Exactly solvable pieces for the spin-1 Heisenberg model on a modulated checkerboard lattice, J = (2/3, 1/3, 1)

Spins 1 sit on an infinite checkerboard lattice with a periodic pattern of couplings. Its 2D cell has four sites (A1 to A4), and A4(−1,1) is A4 shifted by (−1,1) cells. Each cell's twelve bonds form three symmetry classes:
class 1, J₁ = 2/3: A1–A3, A2–A4(−1,1) (making dimers)
class 2, J₂ = 1/3: A1–A2, A1–A2(0,−1), A1–A4, A1–A4(−1,0), A2–A3, A2–A3(−1,0), A3–A4, A3–A4(0,1) (making a connected net)
class 3, J₃ = 1: A1–A3(−1,−1), A2–A4 (making dimers)
H = Σ J Sᵢ·Sⱼ counts each bond once, with ħ = 1. Bound the ground-state energy per site, e.

Decimal bounds are rounded outwards (lower ones down, upper ones up). Gaps and percentages come from the printed numbers.

Let cₖ be the mean of ⟨S·S⟩ over class k. The classes have 1/2, 2 and 1/2 bonds per site, so e = (1/3)c₁ + (2/3)c₂ + (1/2)c₃. An operator inequality on a small piece, averaged over its symmetry copies, constrains c₁, c₂ and c₃ in any state. Minimizing e under such constraints gives a lower bound. A piece's sites are numbered as listed, and a sum of spins shares its letter with its quantum number.

Single bonds allow −2 ≤ c₁, c₂, c₃ ≤ 1, so e ≥ −3, with the optimum c = (−2, −2, −2).

Stars.
(a) On the three-arm star {A1, A2, A3, A3(−1,−1)}, K = S₂+S₃+S₄ and T = S₁+K give S₁·K = (1/2)T(T+1) − (1/2)K(K+1) − 1, with minimum −4 at (K, T) = (3, 2) (next −3 at (2, 1), then −2 at (1, 0)). Its bonds 1–3 (class 1), 1–2 (class 2) and 1–4 (class 3) give c₁ + c₂ + c₃ ≥ −4, which the last optimum's −6 violates.
(b) The three-arm star {A1, A2, A4, A3(−1,−1)} has the levels of (a). Its bonds 1–2, 1–3 (class 2) and 1–4 (class 3) give 2c₂ + c₃ ≥ −4, which the last optimum's −6 violates.
By (a) and (b), e = (1/3)(c₁ + c₂ + c₃) + (1/6)(2c₂ + c₃) ≥ −4/3 − 2/3 = −2, now at c = (−1, −1, −2).

Simplices.
(c) On the tetrahedron {A1, A2, A3, A4}, T = S₁+S₂+S₃+S₄ gives S₁·S₂ + S₁·S₃ + S₁·S₄ + S₂·S₃ + S₂·S₄ + S₃·S₄ = (1/2)T(T+1) − 4, with minimum −4 at T = 0 (next −3 at 1, then −1 at 2). Its bonds 1–3 (class 1), 1–2, 1–4, 2–3, 3–4 (class 2) and 2–4 (class 3) give c₁ + 4c₂ + c₃ ≥ −4, which the last optimum's −7 violates.
The new optimum also rests on a piece of an earlier kind.
(d) On the two-arm star {A1, A3, A3(−1,−1)}, K = S₂+S₃ and T = S₁+K give S₁·K = (1/2)T(T+1) − (1/2)K(K+1) − 1, with minimum −3 at (K, T) = (2, 1) (next −2 at (1, 0), then −1 at (1, 1) and (2, 2)). Its bonds 1–2 (class 1) and 1–3 (class 3) give c₁ + c₃ ≥ −3, which the last optimum's −3 just meets.
By c₃ ≥ −2, (d) and (c), e = (1/6)c₃ + (1/6)(c₁ + c₃) + (1/6)(c₁ + 4c₂ + c₃) ≥ −1/3 − 1/2 − 2/3 = −3/2, now at c = (−1, −1/4, −2).

Complete multipartite pieces gain nothing, as c = (−1, −1/4, −2) still satisfies both inequalities kept for these pieces: c₁ + 2c₂ + c₃ ≥ −6, from equal weights on the square {A1, A2, A3, A4} (opposite corners first); and 4c₂ ≥ −6, from equal weights on the square {A1, A3, A2, A4} (opposite corners first).

Pieces with weighted inner bonds.
(e) On the 5-site piece {A1, A3(−1,−1), A2, A3, A4}, K = S₃+S₄+S₅, L = S₂+K and T = S₁+L give S₁·L + S₃·S₄ + S₃·S₅ + S₄·S₅ = (1/2)T(T+1) − (1/2)L(L+1) + (1/2)K(K+1) − 4, with minimum −5 at (K, L, T) = (0, 1, 0) and (1, 2, 1) (next −4). Its bonds 1–4 (class 1), 1–3, 1–5, 3–4, 4–5 (class 2) and 1–2, 3–5 (class 3) give c₁ + 4c₂ + 2c₃ ≥ −5, which the last optimum's −6 violates.
By (d) and (e), e = (1/6)(c₁ + c₃) + (1/6)(c₁ + 4c₂ + 2c₃) ≥ −1/2 − 5/6 = −4/3, now at c = (−1, 0, −2).

Trial states give upper bounds.
Put A3 and A4 down and A1 and A2 up in every cell. Then 2 of 2, 4 of 8 and 2 of 2 bonds are antiparallel, so c = (−1, 0, −1) and e ≤ −5/6 < −0.8333.
On each antiparallel bond of class 1 or 3, with i up and j down, now apply exp(−2iθ SˣᵢSʸⱼ), and write s = sin θ, u = cos θ. These gates commute, and a partner of spin S shortens a site's mean spin by u^(2S). Summing 2S over a site's partners gives m = 4. With g = uᵐ⁻¹, a gated bond's ⟨S·S⟩ is multiplied by gᵢgⱼ + s(gᵢ + gⱼ), and any other's by u^(2S) for each partner that its ends don't share:
  c₁ = −u⁶ − 2su³
  c₂ = 0
  c₃ = −u⁶ − 2su³
At s = 0.27, c ≈ (−1.2789, 0, −1.2789) and e ≤ −1.0657.
Or isolate the bonds {A1, A3(−1,−1)} and {A2, A4}, repeated in every cell. Rotation-averaged ground states make all other bonds vanish. So e ≤ (−2 × 2)/4 = −1.

Each row keeps the pieces above it, except in the last column. Gaps run from the exact fractions above to the −1.0657 of the gated state, relative to its magnitude.
pieces added | inequalities kept for these pieces (the strongest for each left side) | e ≥ | gap | e ≥ from these and single bonds
single bonds | 6 | −3.0000 | 182% | −3.0000
stars | 13 | −2.0000 | 88% | −2.0000
simplices | 3 | −1.5000 | 41% | −1.6667
complete multipartite pieces | 2 | −1.5000 | 41% | −2.3334
pieces with weighted inner bonds | 186 | −1.3334 | 25% | −1.3651
The last column also rests on:
  c₁ − 12c₂ + 3c₃ ≥ −8, from weights 3 (3–4), 1 (1–2) and −3 (1–3, 1–4, 2–3, 2–4) on the tetrahedron {A1, A3, A2, A4}
  3c₁ − 12c₂ + c₃ ≥ −8, from weights 3 (3–4), 1 (1–2) and −3 (1–3, 1–4, 2–3, 2–4) on the tetrahedron {A2, A4, A1, A3}
  2c₁ + 6c₂ + 3c₃ ≥ −8, from weights 2 (1–2, 1–3, 1–4, 1–5) and 1 (3–4, 3–5, 4–5) on the 5-site piece {A1, A3(−1,−1), A2, A3, A4}
  for simplices, e = (1/6)c₁ + (1/3)c₃ + (1/6)(c₁ + 4c₂ + c₃) ≥ −1/3 − 2/3 − 2/3 = −5/3
  for complete multipartite pieces, e = (1/6)c₃ + (1/3)(c₁ + 2c₂ + c₃) ≥ −1/3 − 2 = −7/3
  for pieces with weighted inner bonds, e = (1/72)(c₁ − 12c₂ + 3c₃) + (1/168)(3c₁ − 12c₂ + c₃) + (19/126)(2c₁ + 6c₂ + 3c₃) ≥ −1/9 − 1/21 − 76/63 = −86/63
Of the inequalities kept in all rows together, 194 aren't printed above, as no bound in the table needs them.

So −1.3334 ≤ e ≤ −1.0657. The gated state leaves slack 0.4422 in (d) and 1.1633 in (e). Multiplied by 1/6 and 1/6, that is 28% and 72% of the gap of 0.2677. With e ≤ −1.0657, single bonds and the lettered inequalities force c₁ ≤ 0.606; −0.652 ≤ c₂ ≤ 0.402; c₃ ≤ −0.197.

Varying J₁ alone also uses:
  4c₂ + 3c₃ ≥ −6, from weights 3 (3–4) and 1 (1–3, 1–4, 2–3, 2–4) on the braced square {A1, A3, A2, A4}
  2c₁ + 6c₂ + 3c₃ ≥ −8, as above
  3c₁ + 6c₂ + 2c₃ ≥ −8, from weights 2 (1–2, 1–3, 1–4, 1–5) and 1 (3–4, 3–5, 4–5) on the 5-site piece {A1, A3, A2(0,−1), A4(−1,0), A3(−1,−1)}
The bound is then a broken line:
J₁ | optimal c | e ≥
0 to 7/9 | (−1, 0, −2) | −1 − (1/2)J₁
7/9 to 11/9 | (−3/2, −1/12, −3/2) | −29/36 − (3/4)J₁
11/9 to 2 | (−2, 0, −1) | −1/2 − J₁